The third electron miniband of a CdZnSe/ZnSe superlattice with six layers in 14.2 nm

At zero in-plane momentum, an electron's envelope u(z) has H = −(d/dz) p (d/dz) + V, with p = (38.1/m) meV nm² for a relative mass m. These model layers repeat without end:

layer | material | d (nm) | V (meV) | m
1 | ZnSe | 1.5 | 250 | 0.16
2 | Cd0.3Zn0.7Se | 3.5 | 0 | 0.14
3 | ZnSe | 1.2 | 250 | 0.16
4 | Cd0.15Zn0.85Se | 2.5 | 120 | 0.15
5 | ZnSe | 1.5 | 250 | 0.16
6 | Cd0.15Zn0.85Se | 4 | 120 | 0.15

Enclose miniband 3 for all Bloch vectors, in meV.

All bounds are rounded outwards (lower ones down, upper ones up). Widths, gaps and percentages come from the printed bounds.

A free (Neumann) cut lets u jump, so it can only lower the levels. A hard (Dirichlet) one forces u = 0, and can only raise them. Neither leaves any dependence on the Bloch vector. Cutting all six interfaces leaves boxes with levels V + p(jπ/d)², from j = 0 if free and j = 1 if hard. Here p ≈ 238.13, 272.14, 238.13, 254.0, 238.13, 254.0 and pπ²/d² ≈ 1045, 219.3, 1632, 401.1, 1045, 156.7. Rounded outwards, the free levels start 0, 120, 120, 219 and the hard ones 220, 277, 522, 747.

Cutting through the middles of layers 1, 3 and 5 leaves three wells.

between layers | lowest free levels ≥ | lowest hard levels ≤
1 and 3 | 53.1, 232.4 | 115.3, 462.5
3 and 5 | 161.2, 368.8 | 291.3, 805.5
5 and 1 | 149.4, 265.0 | 204.3, 457.3

Sorted, these put miniband 3 in [161.2, 291.3] and miniband 4 above 232.4, which doesn't separate them.

Each level is certified by a count. A layer's solution with end values u and w gives ⟨H − E⟩ = a(u² + w²) − 2buw, where q = √(|E − V|/p), a = pq cot qd and b = pq/sin qd (hyperbolic if E < V). Adding these forms gives an exact Schur complement, a cyclic matrix in which neighbouring interfaces couple by −b (the last by +b if u is antiperiodic). So the levels below E number Σ ⌊qd/π⌋, over layers with E > V, plus that matrix's negative pivots (Wittrick–Williams).

By Floquet theory the bottom of miniband 3 is the third periodic level. At E = 198.7, with p and q unrounded in the later columns:

layer | E − V | q | qd | a | b
1 | −51.3 | 0.4641 | 0.696 | 183.61 | 146.61
2 | 198.7 | 0.8545 | 2.991 | −1529.07 | 1546.65
3 | −51.3 | 0.4641 | 0.557 | 218.55 | 188.54
4 | 78.7 | 0.5566 | 1.392 | 25.61 | 143.69
5 | −51.3 | 0.4641 | 0.696 | 183.61 | 146.61
6 | 78.7 | 0.5566 | 2.227 | −108.77 | 178.38

From the interface before layer 1, the diagonal is 74.84, −1345.46, −1310.52, 244.16, 209.22, 74.84 and the corner entry −178.38. These rounded entries have pivots 74.8, −1633, 155, 14.3, −1235, 0.32, of the same signs as the exact ones, so the count is 0 + 2 = 2 and the bottom is above 198.7.

The top of miniband 3 is the third antiperiodic level. At E = 222.4:

layer | E − V | q | qd | a | b
1 | −27.6 | 0.3404 | 0.511 | 172.32 | 152.05
2 | 222.4 | 0.9040 | 3.164 | 10975.73 | −10978.49
3 | −27.6 | 0.3404 | 0.409 | 209.36 | 193.02
4 | 102.4 | 0.6349 | 1.587 | −2.67 | 161.30
5 | −27.6 | 0.3404 | 0.511 | 172.32 | 152.05
6 | 102.4 | 0.6349 | 2.540 | −234.81 | 284.86

From the interface before layer 1, the diagonal is −62.49, 11148.05, 11185.09, 206.69, 169.65, −62.49 and the corner entry 284.86. These rounded entries have pivots −62.5, 11518, 721, 155, 1.8, −183, of the same signs as the exact ones, so the count is 1 + 2 = 3 and the top is below 222.4.

Bisecting on the same count gives the levels for each choice of cut:

cut at | bottom ≥ | top ≤ | excess over the last row's width | time
every interface | 120 | 522 | 1603% | –
every barrier | 161.2 | 291.3 | 451% | 0.2 s
middle of layer 1 only | 198.64 | 222.47 | 0.93% | 38 ms on average
middle of layer 2 only | 171.2 | 266.9 | 305% | –
middle of layer 3 only | 189.2 | 238.9 | 111% | –
middle of layer 4 only | 197.6 | 269.3 | 204% | –
middle of layer 5 only | 183.7 | 229.2 | 93% | –
middle of layer 6 only | 173.5 | 269.2 | 305% | –
no cut | 198.70 | 222.31 | – | 61 ms

The free cut in layer 5 loses about 15 at the bottom. Adding γu² just after it and subtracting γu² just before it changes nothing in the uncut crystal, but makes the bound 195.48 at γ = −86, 198.70 at γ = −170 and 194.01 at γ = −340 meV nm. These γ are chosen from the uncut crystal's edge state, as about half, once and twice its p(du/dz)/u ≈ −172 there.

With no cut, the bottom is also at most 198.71 and the top at least 222.30, so the width lies in [23.59, 23.61]. Miniband 2 ends in [170.37, 170.38], so the gap below lies in [28.32, 28.34]. Miniband 4 starts in [270.40, 270.41], so the gap above lies in [48.09, 48.11].